36 particles with the Coulomb repulsion 1/r in a periodic 3D cell

36 identical classical particles lie in a periodic cell of volume 36, which is the primitive cell of a bcc lattice. They and their images interact by v(r) = 1/r, in a uniform neutralizing background. Enclose e₀, the least value of the energy per particle e.

Bounds are rounded outwards (lower ones down, upper ones up) after allowing for numerical error, which can move even a round value. Gaps come from the printed bounds.

The edges are 3.603, 3.603, 3.603, and the wave exp(2πik·x) with indices (n₁ n₂ n₃) has k² = q/8.653, where q = n₁² + n₂² + n₃² + n₁n₂ + n₁n₃ + n₂n₃. Take Ewald's split v = s + w with s = erfc(√π r)/r, and let a hat denote the Fourier transform. Then e = b + ½ Σ s(r) + ½ Σ m ŵ(k). The first sum is over a particle's partners and images, averaged over particles, and the second over k ≠ 0, with m = |Σ exp(2πik·x)|²/1296. The constant is b = [−ŝ(0) − w(0)]/2 = −1.5. Both sums are nonnegative, so e₀ ≥ −1.5001.

A Bravais lattice fits if its reciprocal basis has integer indices with determinant ±36. The best found are:
basis | q | first three r (partners) | ½ Σ s | ½ Σ m ŵ | e, at most
(1 −1 3) (1 −3 −1) (3 1 −1) | 10, 10, 10 | 1.059 (6), 1.201 (2), 1.266 (6) | 0.0283 | 0.0309 | −1.4408
(0 3 0) (3 −1 −3) (1 −3 3) | 9, 10, 10 | 1.04 (4), 1.132 (2), 1.184 (4) | 0.0290 | 0.0325 | −1.4385
(0 3 0) (3 1 −3) (1 −3 3) | 9, 10, 10 | 1.04 (4), 1.059 (2), 1.201 (2) | 0.0300 | 0.0332 | −1.4368
(1 3 −2) (3 −3 0) (2 0 2) | 9, 9, 12 | 0.981 (2), 1.15 (8), 1.201 (2) | 0.03033 | 0.03378 | −1.4358
None of 304 numerical descents beats the first.

Following Delsarte and Yudin, move a function g(x) = Σ g_k cos(2πk·x)/36 from the first sum to the second. Both stay nonnegative if g lies below s summed over images and g_k ≥ −ŵ(k), and the bound rises by [g₀ − g(0)]/2. Linear programs find g, and Taylor bounds on boxes prove the inequality. Gaps are relative to the 0.0592 between b and the upper bound. Unused waves have g_k = 0, so their ½ Σ m ŵ is dropped, which is listed for the best trial on the same scale. The relaxed (dual) optimum can give an unused wave an impossible m ≤ −0.002, and the first with k² < 5.5 is named.
q up to | waves | lower bound | gap | dropped | violated | seconds
3 | 42 | −1.4935 | 89% | 52% | m(2 0 0) = −0.29 | 0.3
6 | 86 | −1.4800 | 66% | 52% | m(3 0 −1) = −0.084 | 0.2
10 | 200 | −1.4697 | 49% | 15% | m(4 1 −2) = −0.10 | 0.6
21 | 602 | −1.4462 | 9.1% | 0.24% | m(5 1 −3) = −0.085 | 0.9
31 | 1054 | −1.4457 | 8.3% | under 0.1% | m(7 0 −3) = −0.023 | 1.9
42 | 1600 | −1.4457 | 8.3% | under 0.1% | m(6 3 −4) = −0.014 | 2.3
So −1.4457 ≤ e₀ ≤ −1.4408.

Some waves of the best certificate, with m averaged over those related by symmetry (uncertified; 0 means zero within the solvers' tolerance):
indices | number | q | k | ŵ | ŵ + g_k | m, relaxed | m, trial
(1 0 0) | 12 | 1 | 0.340 | 1.92 | 1.92 | 0 | 0
(1 1 −1) | 6 | 2 | 0.481 | 0.666 | 0.656 | 0 | 0
(2 0 −1) | 24 | 3 | 0.589 | 0.309 | 0.291 | 0 | 0
(2 0 0) | 12 | 4 | 0.680 | 0.161 | 0.141 | 0 | 0
(2 1 −1) | 24 | 5 | 0.760 | 0.0897 | 0.0679 | 0 | 0
(3 −1 −1) | 8 | 6 | 0.833 | 0.0520 | 0.0308 | 0 | 0
(3 0 −1) | 48 | 7 | 0.899 | 0.0310 | 0.0143 | 0 | 0
(2 2 −2) | 6 | 8 | 0.961 | 0.0189 | 0.0038 | 0 | 0
(3 0 0) | 12 | 9 | 1.020 | 0.0117 | 0.0018 | 0 | 0
(3 1 −2) | 24 | 9 | 1.020 | 0.0117 | 0.0010 | 0 | 0
(3 1 −1) | 24 | 10 | 1.075 | 0.00730 | 0 | 0.16 | 0.25
(4 −1 −1) | 24 | 11 | 1.127 | 0.00462 | 0 | 0.14 | 0
(4 0 −2) | 24 | 12 | 1.178 | 0.00294 | 0 | 0.082 | 0.25
(3 2 −2) | 24 | 13 | 1.226 | 0.00189 | 0 | 0.11 | 0
(4 0 −1) | 48 | 13 | 1.226 | 0.00189 | 0 | 0.038 | 0
(4 1 −2) | 48 | 15 | 1.317 | 0.000792 | 0.00066 | 0 | 0
(5 1 −3) | 24 | 22 | 1.594 | 4.26×10⁻⁵ | 0.00027 | 0 | 0.25
Over all waves, and from unrounded values, the trial's ½ Σ (ŵ + g_k) m is 17% of the gap, with 17% from (5 1 −3), and its pairs' s − g is the rest.

The infinite bcc crystal has e = −1.4442. That lies within the enclosure, so no frustration is proved.